Nine impenetrable particles of unequal masses

Point particles of masses 2, 2, 3, 4, 4, 3, 2, 3 and 2 keep that order in a hard box of length 1. H = −Σ(1/mᵢ)∂ᵢ², and ψ vanishes at every contact, so this is a billiard in a 9-simplex. Bound its ground energy E, in units of π².

Bounds are rounded outwards (lower ones down, upper ones up). Percentages come from the printed bounds.

Equal masses m are free fermions with E = 285/m, and adding mass lowers E, so 285/4 ≤ E ≤ 285/2.

Let s₀, …, s₉ be the gaps. Their product φ is positive, and its local energy Hφ/φ, whose minimum is a lower bound (Barta), is 1/(s₀s₁) + 1/(s₁s₂) + 2/(3s₂s₃) + 1/(2s₃s₄) + 1/(2s₄s₅) + 2/(3s₅s₆) + 1/(s₆s₇) + 2/(3s₇s₈) + 1/(s₈s₉). Apply AM–GM with the weights (8, 6, 5, 4, 5, 5, 6, 4, 8)/51. The resulting monomial is least at s = (8, 14, 11, 9, 9, 10, 11, 10, 12, 8)/102, so π²E ≥ 8×51³/(8¹⁶·9¹⁸·10²⁰·11²²·12²⁸·14¹⁴·15¹⁰·16²⁰·20⁵)^(1/51), or E ≥ 68.00.

Dropping the kinetic energy of every (k + 1)-th particle turns it into a wall that may stand anywhere. A block between walls costs e/length², and by Hölder the blocks together cost at least (Σ∛e)³. Unequal blocks are triangles and tetrahedra, certified by finite elements. Their e and all cube roots are rounded down.

k | frozen particles | blocks' masses and e | cost
1 | 1, 3, 5, 7, 9 | (2) 1/2; (4) 1/4; (3) 1/3; (3) 1/3 | (0.793 + 0.629 + 0.693 + 0.693)³ ≥ 22.14
1 | 2, 4, 6, 8 | (2) 1/2; (3) 1/3; (4) 1/4; (2) 1/2; (2) 1/2 | (0.793 + 0.693 + 0.629 + 0.793 + 0.793)³ ≥ 50.69
2 | 1, 4, 7 | (2, 3) 2.062; (4, 3) 1.450; (3, 2) 2.062 | (1.272 + 1.131 + 1.272)³ ≥ 49.63
2 | 2, 5, 8 | (2) 1/2; (3, 4) 1.450; (3, 2) 2.062; (2) 1/2 | (0.793 + 1.131 + 1.272 + 0.793)³ ≥ 63.47
2 | 3, 6, 9 | (2, 2) 5/2; (4, 4) 5/4; (2, 3) 2.062 | (1.357 + 1.077 + 1.272)³ ≥ 50.89
3 | 1, 5, 9 | (2, 3, 4) 4.953; (3, 2, 3) 5.325 | (1.704 + 1.746)³ ≥ 41.06
3 | 2, 6 | (2) 1/2; (3, 4, 4) 3.888; (2, 3, 2) 6.265 | (0.793 + 1.572 + 1.843)³ ≥ 74.51
3 | 3, 7 | (2, 2) 5/2; (4, 4, 3) 3.888; (3, 2) 2.062 | (1.357 + 1.572 + 1.272)³ ≥ 74.14
3 | 4, 8 | (2, 2, 3) 6.125; (4, 3, 2) 4.953; (2) 1/2 | (1.829 + 1.704 + 0.793)³ ≥ 80.95

Each particle moves in k of its k + 1 rows, so E ≥ 22.14 + 50.69 ≥ 72.83, E ≥ (49.63 + 63.47 + 50.89)/2 ≥ 81.99 and E ≥ (41.06 + 74.51 + 74.14 + 80.95)/3 ≥ 90.22. From above, try Πsᵃ, with a power a for each gap.

gap | adjacent Σ1/m | a | Σ(1/m)/(2a − 1) | mean s
s₀ | 1/2 | 5/4 | 1/3 | 3.5/37.5 = 0.093
s₁ | 1/2 + 1/2 = 1 | 3/2 | 1/2 | 4/37.5 = 0.107
s₂ | 1/2 + 1/3 = 5/6 | 3/2 | 5/12 | 4/37.5 = 0.107
s₃ | 1/3 + 1/4 = 7/12 | 5/4 | 7/18 | 3.5/37.5 = 0.093
s₄ | 1/4 + 1/4 = 1/2 | 5/4 | 1/3 | 3.5/37.5 = 0.093
s₅ | 1/4 + 1/3 = 7/12 | 5/4 | 7/18 | 3.5/37.5 = 0.093
s₆ | 1/3 + 1/2 = 5/6 | 3/2 | 5/12 | 4/37.5 = 0.107
s₇ | 1/2 + 1/3 = 5/6 | 3/2 | 5/12 | 4/37.5 = 0.107
s₈ | 1/3 + 1/2 = 5/6 | 3/2 | 5/12 | 4/37.5 = 0.107
s₉ | 1/2 | 5/4 | 1/3 | 3.5/37.5 = 0.093

With Σ(2a + 1) = 37.5 and the fourth column's sum, Dirichlet's integral gives π²E ≤ 36.5×35.5×(71/18)/4. A polynomial factor improves on it:

degree | terms | E ≤ | excess over 90.22 | time
0 | 1 | 129.5 | 44% | 6 ms
1 | 10 | 129.2 | 43% | 7 ms
2 | 55 | 118.8 | 32% | 10 ms
3 | 220 | 116.9 | 30% | 0.1 s

So 90.22 ≤ E ≤ 116.9, where the lower bound is that of k = 3. The last trial state has the mean gaps (0.090, 0.113, 0.107, 0.095, 0.091, 0.095, 0.107, 0.107, 0.106, 0.089).